Local energies of the spin-(½, 3/2) Heisenberg chain with single-ion anisotropy

Each cell n ∈ ℤ has spins aₙ and bₙ of lengths ½ and 3/2 (ħ = 1), and

H = Σₙ [aₙ·bₙ + bₙ·aₙ₊₁ − 0.25 (bᶻₙ)²].

Bound the ground-state energy per cell, e, by Barta's inequality with Jastrow functions.

Bounds are rounded outwards (lower ones down, upper ones and ⟨H⟩ up), but values after ≈ are rounded to the nearest. Gaps come from the printed bounds.

Turning every aₙ by π about z leaves no positive off-diagonal element. The ground state is then nonnegative, so for any ψ > 0, e is an average of the local energy Hψ/ψ per cell over configurations, and at least its minimum. For spins of length s and z component m, put ψ = φ Π √binomial(2s, s + m). A step from m to m ± 1 then contributes s ∓ m in place of a square root. A pattern lists the sites in the order a₁, b₁, a₂, … and repeats. Single and double arrows are m = ±½ and ±3/2.

For φ = 1 the local energy is 0.9375 on ↑⇑, −0.5625 on ↑↑, −2.5625 on ↑↓, −5.0625 on ↑⇓, −2.8125 on ↑↑↑⇓ and −3.8125 on ↑↓↑⇓, and a search of all patterns finds nothing lower than −5.0625.

For φ = Πₙ u^((bᶻₙ)²), lowering aᶻₙ and raising bᶻₙ multiplies φ by u^(2bᶻₙ + 1); lowering bᶻₙ and raising aᶻₙ₊₁, by u^(−2bᶻₙ + 1) (with the values before the move).

pattern | local energy | at u = 7/4
↑⇑ | 0.9375 | 0.9375
↑↑ | 0.4375 − u² | −2.6250
↑↓ | −2.5625 | −2.5625
↑⇓ | −2.0625 − 3u⁻² | −3.0421
↑↑↑⇓ | −0.8125 − 1.5u⁻² − 0.5u² | −2.8335
↑↓↑⇓ | −2.3125 − 1.5u⁻² | −2.8023

Each piece of the local energy depends on at most two consecutive spins, so a configuration is a path through overlapping words, and the lowest is a cycle. The table shows a few, including the lowest from a search of them all, the pattern ↑⇓, so e ≥ −2385/784 ≈ −3.0421.

For φ = Πₙ u^(2 (aᶻₙbᶻₙ + bᶻₙaᶻₙ₊₁)) v^((bᶻₙ)²), lowering aᶻₙ and raising bᶻₙ multiplies φ by u^(−2bᶻₙ₋₁ − 2bᶻₙ + 2aᶻₙ₊₁ − 1) v^(2bᶻₙ + 1); lowering bᶻₙ and raising aᶻₙ₊₁, by u^(−2aᶻₙ + 2bᶻₙ + 2bᶻₙ₊₁ − 1) v^(−2bᶻₙ + 1).

pattern | local energy | at u = 11/14, v = 12/11
↑⇑ | 0.9375 | 0.9375
↑↑ | 0.4375 − u⁻²v² | −1.4902
↑↓ | −0.5625 − 2u² | −1.7972
↑⇓ | −2.0625 − 3u⁶v⁻² | −2.65561
↑↑↓↓ | −0.0625 − u⁻² − 0.5u⁻²v² | −2.6462
↑⇑↓⇑↑↓↓↓ | −0.3125 − 0.5u⁻⁴ − 0.25u⁻⁴v² − 0.75u⁴v⁻² | −2.6453

With words of four spins, the search finds no cycle below the pattern ↑⇓, so e ≥ −2.6557.

A matrix-product state of bond dimension 16 gives e ≤ −2.4709. Each row below optimizes one factor for every product of z components of its type and of even degree. Distances count places in the order above. The factors printed above were simplified, so a row of the same type can do better. A gap is the distance to −2.4709 as a fraction of that bound's depth below the infinite-temperature energy of −0.3125.

products | factors | e ≥ | gap | some lowest patterns | ⟨H⟩ in ψ | time
one site | 1 | −2.949 | 22% | ↓⇑, ↓↓ | −1.368 | 0.01 s
pairs, distance ≤ 1 | 3 | −2.652 | 8.4% | ↓⇑, ↑↑↓↓, ↑↓↓↑ | −2.183 | 0.04 s
pairs, distance ≤ 2 | 5 | −2.548 | 3.6% | ↑⇓, ↓⇑, ↑↑↓⇑↓↑ | −2.203 | 0.04 s
pairs, distance ≤ 3 | 7 | −2.543 | 3.3% | ↑⇓, ↓⇑, ↑↑↓⇑↓↑ | −2.207 | 0.09 s
pairs, distance ≤ 4 | 9 | −2.529 | 2.7% | ↑⇓, ↓⇑, ↑⇑↓⇑↑↓↓↓ | not computed | 0.9 s
degree ≤ 4, distance ≤ 2 | 13 | −2.495 | 1.1% | ↑⇓, ↓⇑, ↓↓ | −2.239 | 0.2 s
degree ≤ 4, distance ≤ 3 | 25 | −2.4795 | 0.40% | ↑⇓, ↓⇑, ↑⇑↓⇑↑↓ | −2.252 | 1 s

So local energies and that state give −2.4795 ≤ e ≤ −2.4709. The lower bound comes from the optimized factors of the row “degree ≤ 4, distance ≤ 3”, by a separate certificate that is not printed. For comparison, locally translation-invariant density matrices on six spins give e ≥ −2.4733 (0.7 s), a gap of 0.0024, which is 3.6 times narrower than the 0.0086 of local energies. Altogether, with those density matrices, −2.4733 ≤ e ≤ −2.4709.